Sturm sequences for a biaxial spin 3 in a field

A spin 3 has H = D(Sᶻ)² + bSᶻ + g[(S⁺)² + (S⁻)²]/2, in the sector of odd Sᶻ. Enclose the two lowest levels E₀ and E₁ for
  (a) D = −1, b = 1, g = 3
  (b) D = 3, b = 4, g = 1
  (c) D = 3, b = 4, g = 2
  (d) D = 1, b = −1, g = 3

Bounds are rounded outwards (lower ones down, upper ones up), and square roots are rounded up. Percentages come from the rounded numbers as printed, and are rounded up.

(a) In the states with Sᶻ = 2k − 3, for k = 0 to 3, H is tridiagonal, and the squared element from k to k + 1 is cₖ = g²(k + 1)(2k + 1)(3 − k)(5 − 2k). The diagonal is d = (−12, −2, 0, −6), and c = (135, 324, 135). With √c ≤ (11.7, 18, 11.7), Gershgorin gives E₀ ≥ −31.7. Gaussian elimination writes H − E as a sum of squares, weighted by the pivots q₀ = d₀ − E and qₖ₊₁ = dₖ₊₁ − E − cₖ/qₖ. By Sylvester's law of inertia, as many are negative as there are levels below E. They are exact fractions, shown rounded:
E | pivots (rounded) | levels below E
−27 | 15.00, 16.00, 6.75, 1.00 | 0
−26.9 | 14.90, 15.84, 6.44, −0.05 | 1
−13.6 | 1.60, −72.78, 18.05, 0.12 | 1
−13.5 | 1.50, −78.50, 17.63, −0.16 | 2
So −27 < E₀ < −26.9 and −13.6 < E₁ < −13.5. E₁ − E₀ is 13.4 to within 0.8%.

(b) The diagonal is d = (15, −1, 7, 39), and c = (15, 36, 15). With √c ≤ (3.9, 6, 3.9), Gershgorin gives E₀ ≥ −10.9.
E | pivots (rounded) | levels below E
−4.9 | 19.90, 3.15, 0.46, 11.13 | 0
−4.8 | 19.80, 3.04, −0.03, 502.95 | 1
9.2 | 5.80, −12.79, 0.62, 5.43 | 1
9.3 | 5.70, −12.93, 0.48, −1.30 | 2
So −4.9 < E₀ < −4.8 and 9.2 < E₁ < 9.3. E₁ − E₀ is 14.1 to within 0.8%.

(c) The diagonal is d = (15, −1, 7, 39), and c = (60, 144, 60). With √c ≤ (7.8, 12, 7.8), Gershgorin gives E₀ ≥ −20.8.
E | pivots (rounded) | levels below E
−11.6 | 26.60, 8.34, 1.34, 5.92 | 0
−11.5 | 26.50, 8.24, 1.02, −8.59 | 1
10.5 | 4.50, −24.83, 2.30, 2.40 | 1
10.6 | 4.40, −25.24, 2.11, −0.09 | 2
So −11.6 < E₀ < −11.5 and 10.5 < E₁ < 10.6. E₁ − E₀ is 22.1 to within 0.5%.

(d) The diagonal is d = (12, 2, 0, 6), and c = (135, 324, 135). With √c ≤ (11.7, 18, 11.7), Gershgorin gives E₀ ≥ −29.7.
E | pivots (rounded) | levels below E
−21.6 | 33.60, 19.58, 5.05, 0.89 | 0
−21.5 | 33.50, 19.47, 4.86, −0.28 | 1
1 | 11.00, −11.27, 27.74, 0.13 | 1
1.1 | 10.90, −11.49, 27.11, −0.08 | 2
So −21.6 < E₀ < −21.5 and 1 < E₁ < 1.1. E₁ − E₀ is 22.6 to within 0.5%.